When does the tail (r − 2)²/r⁶ outside a hard core first bind in two dimensions, |m| = 1? Pointwise and averaged bounds

Take H = −∇² − g v(r) (ħ = 1, mass ½) in the continuum in two dimensions, with v(r) = (r − 2)²/r⁶ outside a hard core at r = 1, where the wavefunction vanishes. Bound states with |m| = 1 appear at g = g₁, g₂, …. Write the radial function at zero energy as f/r, and bound g₁ by iterating from f₀ = 1 − 1/r. Compare the start 1 − 1/r², and the case of |m| = 2.

Bounds are rounded outwards (lower ones down, upper ones up), and Temple's parameter ρ is rounded down. Errors and gaps come from the printed numbers.

Let h = Gf be the bounded solution of −h″ + h′/r = v f with h(1) = 0. G has a positive kernel and eigenvalues 1/gⱼ, so g₁ lies between the extremes of f/Gf for any positive f (Collatz–Wielandt). Put fₙ₊₁ = Gfₙ.

v f₀ = 1/r⁴ − 5/r⁵ + 8/r⁶ − 4/r⁷
f₁ = 3/280 − 1/(8r²) + 1/(3r³) − 1/(3r⁴) + 4/(35r⁵)
f₀/f₁ has an interior minimum just above 79.7 at r ≈ 1.08, and has an interior maximum just below 130.5 at r ≈ 2.2.
v f₁ = 3/(280r⁴) − 3/(70r⁵) − 23/(280r⁶) + 5/(6r⁷) − 13/(6r⁸) + 292/(105r⁹) − 188/(105r¹⁰) + 16/(35r¹¹)
f₂ = 317/2910600 − 3/(2240r²) + 1/(350r³) + 23/(6720r⁴) − 1/(42r⁵) + 13/(288r⁶) − 292/(6615r⁷) + 47/(2100r⁸) − 16/(3465r⁹)
f₁/f₂ has its minimum, from the slopes, (1/84)/(227/1663200) = 19800/227 ≈ 87.225 at r = 1, and has an interior maximum just below 100.9 at r ≈ 3.9. Then f₃ and f₄ are found in the same way, but not written out.

G is symmetric, so aᵢ₊ⱼ = ∫₁^∞ v fᵢ fⱼ dr/r depends only on i + j, and each aₖ/aₖ₊₁ is a Rayleigh quotient above g₁.
a₀ = 1/4 − 6/5 + 13/6 − 12/7 + 1/2 = 1/420 ≈ 0.002380952
a₁ = 3/1120 − 3/280 − 11/1680 + 769/5880 − 3/8 + 1039/1890 − 16/35 + 236/1155 − 4/105 = 59/2328480 ≈ 0.00002533842, a₀/a₁ = 5544/59 ≈ 93.96610
a₂ = 7751/28252224000 ≈ 2.743501×10⁻⁷, a₁/a₂ = 2147600/23253 ≈ 92.35798
a₃ ≈ 2.984825×10⁻⁹, a₂/a₃ ≈ 91.91496
a₄ ≈ 3.253252×10⁻¹¹, a₃/a₄ ≈ 91.74896

Temple's inequality needs a number ρ ≤ g₂. Here Tr G = ∫₁^∞ r v (1 − 1/r²) dr/2 = 1/40 = 0.025, so g₁ ≤ a₁/a₂ ≤ 92.36 gives g₂ ≥ 1/(1/40 − 1/92.36) ≥ 70.5, which is no use, being below g₁. Likewise Tr G² = 47/302400 ≈ 0.00015542 gives g₂ ≥ 161. With ρ = 161, g₁ ≥ (ρaₖ₊₁ − aₖ)/(ρaₖ₊₂ − aₖ₊₁) if the numerator is positive, and k = 0 gives about 0.00169853/0.0000188319. The row for fₙ gives the extremes of fₙ₋₁/fₙ, and then Temple's lower and Rayleigh's upper bound from the unrounded moments up to a₂ₙ, each pair with its relative gap.

iterate | least ratio | greatest | gap/g₁ | Temple | Rayleigh | gap/g₁
f₁ | 79.7 | 130.5 | 55% | 90.1 | 92.36 | 2.5%
f₂ | 87.2 | 100.9 | 15% | 91.529 | 91.75 | 0.24%
f₃ | 90.0 | 97.3 | 8.0% | 91.599 | 91.644 | 0.049%
f₄ | 90.98 | 95.0 | 4.4% | 91.6096 | 91.6198 | 0.011%

A validated node count gives 91.61264 < g₁ < 91.61265, and g₂ ≈ 189.4. Measured from the middle of that interval, the last step divided the least ratio's error by 2.5 and Rayleigh's by 4.4.

Starting instead from f₀ = 1 − 1/r²:
v f₀ = 1/r⁴ − 4/r⁵ + 3/r⁶ + 4/r⁷ − 4/r⁸
f₁ = 1/70 − 1/(8r²) + 4/(15r³) − 1/(8r⁴) − 4/(35r⁵) + 1/(12r⁶)
f₀/f₁ has its minimum 1/(1/70) = 70 at r = ∞, and has an interior maximum just below 119.4 at r ≈ 2.1.
v f₁ = 1/(70r⁴) − 2/(35r⁵) − 19/(280r⁶) + 23/(30r⁷) − 203/(120r⁸) + 61/(42r⁹) + 17/(420r¹⁰) − 83/(105r¹¹) + 1/(3r¹²)
f₂ = 169/1034880 − 1/(560r²) + 2/(525r³) + 19/(6720r⁴) − 23/(1050r⁵) + 203/(5760r⁶) − 61/(2646r⁷) − 17/(33600r⁸) + 83/(10395r⁹) − 1/(360r¹⁰)
f₁/f₂ has its minimum (1/70)/(169/1034880) = 14784/169 ≈ 87.479 at r = ∞, and has an interior maximum just below 94.5 at r ≈ 2.6.
a₀ = 1/4 − 4/5 + 1/3 + 8/7 − 7/8 − 4/9 + 2/5 = 17/2520 ≈ 0.006746032
a₁ = 307/4204200 ≈ 0.00007302222, a₀/a₁ = 85085/921 ≈ 92.38328
a₂ ≈ 7.960072×10⁻⁷, a₁/a₂ = 315645120/3440813 ≈ 91.73562
So a₁/a₂ gives g₁ ≤ 91.74, an error of 0.14% instead of 0.82%, and f₁/f₂ lies between 87.4 and 94.5, a gap of 7.8% instead of 15%.

For |m| = 2, the radial function is f/r², −h″ + 3h′/r = v f with h(1) = 0, and aᵢ₊ⱼ = ∫₁^∞ v fᵢ fⱼ dr/r³. From f₀ = 1 − 1/r:
v f₀ = 1/r⁴ − 5/r⁵ + 8/r⁶ − 4/r⁷
f₁ = 2/315 − 1/(12r²) + 5/(21r³) − 1/(4r⁴) + 4/(45r⁵)
f₀/f₁ has an interior minimum just above 113 at r ≈ 1.1, and has an interior maximum just below 218 at r ≈ 2.4.
v f₁ = 2/(315r⁴) − 8/(315r⁵) − 73/(1260r⁶) + 4/(7r⁷) − 43/(28r⁸) + 643/(315r⁹) − 61/(45r¹⁰) + 16/(45r¹¹)
f₂ = 425/10378368 − 1/(1890r²) + 8/(6615r³) + 73/(40320r⁴) − 4/(315r⁵) + 43/(1680r⁶) − 643/(24255r⁷) + 61/(4320r⁸) − 16/(5265r⁹)
f₁/f₂ has an interior minimum just above 120 at r ≈ 1.03, and has an interior maximum just below 156 at r ≈ 11.
a₀ = 1/6 − 6/7 + 13/8 − 4/3 + 2/5 = 1/840 ≈ 0.001190476
a₁ = 859/90810720 ≈ 9.459236×10⁻⁶, a₀/a₁ = 108108/859 ≈ 125.8533
a₂ ≈ 7.632358×10⁻⁸, a₁/a₂ = 9199890/74231 ≈ 123.9360
a₃ ≈ 6.178442×10⁻¹⁰, a₂/a₃ ≈ 123.5321
a₄ ≈ 5.005511×10⁻¹², a₃/a₄ ≈ 123.4328
Tr G² = 89/1164240 ≈ 0.000076445 and g₁ ≤ a₁/a₂ ≤ 124 allow ρ = 296. Temple's quotient at f₂ is about (1.06558×10⁻⁷)/(8.63787×10⁻¹⁰), so the moments give 123.361 ≤ g₁ ≤ 123.433, while f₁/f₂ lies between 120.0 and 156. These gaps are 0.058% and 29% of the node count's g₁ ≈ 123.4.